A copper complex with 13 nuclei, in a field

An electron spin 1/2 has H = 100 Sᶻ + Σ A S·I (model values, MHz) with 1 × ⁶³Cu (I = 3/2, A = 24), 4 × ³⁵Cl (I = 3/2, A = 4) and 8 × ³¹P (I = 1/2, A = −15). Bound the lowest energy E at M = Sᶻ + Σ Iᶻ = −7, 0 and 6.

Bounds are rounded outwards (lower ones down, upper ones up), and the pieces' minima and the coefficients in Hψ/ψ are rounded down. Gains and percentages come from the printed bounds.

A star of bonds has no sign problem, so by Perron–Frobenius each group's total spin K is maximal in the lowest state, K = (3/2, 6, 4). Give each a piece A S·K + βSᶻ − μm, with m = Sᶻ + Kᶻ. These sum to H − μM if Σβ = 100 + 2μ, and then E ≥ μM + the sum of their minima. Their lower Breit–Rabi levels are −A/4 − μm − ½√(A²(K+½)² + 2Aβm + β²), or AK/2 ± β/2 − μm in the stretched states m = ±(K+½). With μ = 0, β = (86, 14, 0) gives E ≥ −64.797 − 20.288 − 30.000 = −115.085 at every M.

Barta's bound is E ≥ min Hψ/ψ for any ψ > 0, with the off-diagonal elements made negative. View a group as 2K qubits with n up, and take ψ = Π zⁿ. To the diagonal energy, flip-flops add −Σ|A|z(2K − n)/2 with the electron up, and −Σ|A|n/(2z) with it down.

M = −7. The basis state Sᶻ = −1/2, Kᶻ = (3/2, −4, −4) gives E ≤ −(100 + 24×3/2 − 4×4 + 15×4)/2 = −90. With μ = −2.9 the minima are:
  A = 24, β = 62.2, at m = 1: −6 + 2.9 − ½√(48² + 2985.6 + 62.2²) ≥ −50.950
  A = 4, β = 51.6, at m = −9/2: −1 − 13.05 − ½√(26² − 1857.6 + 51.6²) ≥ −33.292
  A = −15, β = −19.6, at m = −9/2 (stretched): −30 + 9.8 − 13.05 ≥ −33.250
So E ≥ −50.950 − 33.292 − 33.250 + 20.3 = −97.192. With z = (2.4, 0.92, 0.64), Hψ/ψ is at least:
  electron up, Σn = 4: −96.88 + 40.8n₁ + 3.84n₂ − 2.7n₃, least at (0, 0, 4): −107.68
  electron down, Σn = 5: −50 − 17n₁ − 4.174n₂ − 4.219n₃, least at (3, 0, 2): −109.438
So E ≥ −109.438 by Barta. Diagonalizing 32 states certifies [−93.958, −93.957], with ⟨Kᶻ⟩ ≈ (1.40, −4.01, −3.92).

M = 0. The basis state Sᶻ = −1/2, Kᶻ = (3/2, 3, −4) gives E ≤ −(100 + 24×3/2 + 4×3 + 15×4)/2 = −104. With μ = −1.5 the minima are:
  A = 24, β = 66.5, at m = 1: −6 + 1.5 − ½√(48² + 3192 + 66.5²) ≥ −54.296
  A = 4, β = 42, at m = 5/2: −1 + 3.75 − ½√(26² + 840 + 42²) ≥ −25.886
  A = −15, β = −11.5, at m = −9/2 (stretched): −30 + 5.75 − 6.75 ≥ −31.000
So E ≥ −54.296 − 25.886 − 31.000 = −111.182. With z = (2.3, 2.3, 1), Hψ/ψ is at least:
  electron up, Σn = 11: −148 + 39.6n₁ + 6.6n₂, least at (0, 3, 8): −128.2
  electron down, Σn = 12: −50 − 17.218n₁ − 2.87n₂, least at (3, 9, 0): −127.484
So E ≥ −128.2 by Barta. Diagonalizing 72 states certifies [−107.632, −107.631], with ⟨Kᶻ⟩ ≈ (1.43, 2.97, −3.93).

M = 6. The basis state Sᶻ = −1/2, Kᶻ = (3/2, 6, −1) gives E ≤ −(100 + 24×3/2 + 4×6 + 15×1)/2 = −87.5. With μ = 5 the minima are:
  A = 24, β = 38, at m = 1: −6 − 5 − ½√(48² + 1824 + 38²) ≥ −48.323
  A = 4, β = −1, at m = 11/2: −1 − 27.5 − ½√(26² − 44 + 1²) ≥ −41.080
  A = −15, β = 73, at m = −1/2: 3.75 + 2.5 − ½√(67.5² + 1095 + 73²) ≥ −46.144
So E ≥ −48.323 − 41.080 − 46.144 + 30 = −105.547. With z = (2.27, 6.75, 3.07), Hψ/ψ is at least:
  electron up, Σn = 17: −377.92 + 39.24n₁ + 15.5n₂ + 15.525n₃, least at (0, 12, 5): −114.295
  electron down, Σn = 18: −50 − 17.287n₁ − 2.297n₂ + 5.057n₃, least at (3, 12, 3): −114.254
So E ≥ −114.295 by Barta. Diagonalizing 40 states certifies [−96.780, −96.779], with ⟨Kᶻ⟩ ≈ (1.41, 5.96, −0.93).

Each bound's distance from the upper end of E's enclosure, relative to that end's gain below the basis state. The last two bounds optimize a log ψ that is quadratic in the n's:
M | gain | pieces | Barta | quadratic, lower | quadratic, upper
−7 | 3.957 | 82% | 391% | −95.22 (32%) | −93.929 (0.71%)
0 | 3.631 | 97.8% | 566% | −109.02 (38%) | −107.597 (0.94%)
6 | 9.279 | 94% | 189% | −99.26 (27%) | −96.754 (0.27%)